Quantum energy of scalar vibrations on the triangular lattice with two types of bond at T = 1/2

The infinite triangular lattice has sites A and B in each cell (r₁,r₂). With a bare letter meaning cell 0, the bonds of type 1 are the translates of A–A(0,1), A–B, A–B(−1,0), A–B(0,−1) and A–B(−1,−1); those of type 2 are the translates of B–B(0,1). Each site has one displacement u, with mass 1. Bonds have energy ½κ(u − u′)², with κ = 2 on type 1 and 1 on type 2. With ħ and Boltzmann's constant 1, bound W, the excess of the quantum over the classical mean energy per mode.

Bounds are rounded outwards (lower ones down, upper ones up), and the gaps between them come from the printed numbers. The factor by which the site weights grow is rounded up to a multiple of 1/2.

W is the mean of g = T(y coth y − 1), y = √x, over the eigenvalues x = ω² of D, the matrix of force constants. As a sum of 2Tx/(x + ν²) over Matsubara frequencies ν, g(x) has derivatives of alternating sign. The absolute entries of D map the site weights (5, 4) to (112, 88), at most 45/2 times as much, so x ≤ 45/2.

Summing the squares in a row of Dᵏ gives the diagonal of D²ᵏ.
At A, D²: 12² + 6×2² = 168; D⁴: 168² + 2×40² + 4×38² + 2×8² + 4×6² + 6×4² = 37568; D⁶: 2480² + 2×696² + 4×628² + 2×232² + 4×162² + 2×104² + 4×96² + 4×24² + 4×20² + 4×14² + 6×8² = 8972960.
At B, D²: 10² + 4×2² + 2×1² = 118; D⁴: 118² + 4×38² + 2×12² + 2×8² + 4×6² + 4×4² + 2×1² = 20326; D⁶: 1508² + 4×628² + 2×224² + 4×162² + 2×111² + 4×96² + 4×24² + 4×16² + 4×14² + 4×8² + 2×2² + 2×1² = 4122812.

For k = 0, 1, …, the moments mₖ = ⟨xᵏ⟩ begin 1, 11, 143, 1994, 28947, 431406, 6547886, 100705812. The means of (45/2 − x)xᵏ begin 23/2, 209/2, 2447/2, 15918, 439803/2, 3158749.

A Gauss, Radau or Lobatto rule replaces the spectrum by a few weighted nodes with the same moments up to order K, fixing none, one or both ends of x's range as nodes. The others are the roots of a polynomial that is orthogonal under the weight which vanishes at those ends. The rule integrates a Hermite interpolant of g, whose remainder has one sign, so rules with a node at 0 give lower bounds and the others upper bounds.
K = 1: Lobatto gives (23/45) g(0) + (22/45) g(45/2), so W ≥ 0.915.
   Gauss gives g(11), so W ≤ 1.163.
K = 2: Radau gives (2/13) g(0) + (11/13) g(13), so W ≥ 1.104.
   Radau gives (529/617) g(209/23) + (88/617) g(45/2) ≈ 0.870 + 0.267, so W ≤ 1.137.
K = 3: Lobatto gives (280/2447) g(0) + 0.82705 g(2447/209) + (264/4511) g(45/2) ≈ 0 + 1.00446 + 0.10956, so W ≥ 1.1140.
   Gauss, from the roots of 22x² − 421x + 1485, gives 0.3540 g(4.664) + 0.64598 g(14.472) ≈ 0.2156 + 0.9070, so W ≤ 1.1226.
K = 4: Radau, from the roots of 297x² − 6655x + 32677, gives 0.05946 g(0) + 0.411534 g(7.26677) + 0.529005 g(15.1406) ≈ 0 + 0.35400 + 0.76556, so W ≥ 1.1195.
   Radau, from the roots of 2520x² − 44161x + 133183, gives 0.28816 g(3.8709) + 0.693129 g(13.6533) + 0.01871 g(45/2) ≈ 0.15069 + 0.93559 + 0.03503, so W ≤ 1.1214.
K = 5: Lobatto, from the roots of 133183x² − 2803227x + 12533409, gives 0.05016 g(0) + 0.358440 g(6.44387) + 0.584623 g(14.6041) + 0.0067726 g(45/2) ≈ 0 + 0.281438 + 0.825837 + 0.012679, so W ≥ 1.11995.
   Gauss, from the roots of 1943x³ − 53067x² + 396134x − 643235, gives 0.154455 g(2.24174) + 0.413863 g(9.46078) + 0.431682 g(15.6094) ≈ 0.050588 + 0.432273 + 0.637551, so W ≤ 1.12042.

Gaps are relative to the last row's midpoint, W ≈ 1.12, and K = 9 is skipped.
K | W ≥ | W ≤ | gap/W
6 | 1.120253 | 1.120349 | 0.0086%
7 | 1.120272 | 1.120297 | 0.0022%
8 | 1.1202873 | 1.1202928 | 0.00049%
10 | 1.12028937 | 1.12028972 | 3.1×10⁻⁵%
These rules and 20 exact moments took 0.05 s. The Wigner–Kirkwood series begins 11/6 − 143/90 + 1994/945 − 9649/3150 ≈ −0.7087, with growing terms from the second on. Over a range of T, K = 8 gives:
T | W ≥ | W ≤
2 | 0.435396 | 0.435397
1 | 0.766577 | 0.766578
1/2 | 1.120287 | 1.120293
1/4 | 1.35392 | 1.35432
1/8 | 1.4762 | 1.4782

The derivatives of √x and ln x alternate too, so the K = 10 rules put the zero-point energy per mode at 1.6002 ≤ ⟨ω⟩/2 ≤ 1.6028. For the classical free energy T⟨ln(ω/T)⟩ they give only the upper bound 0.9026, since the lower rule has a node at ω = 0.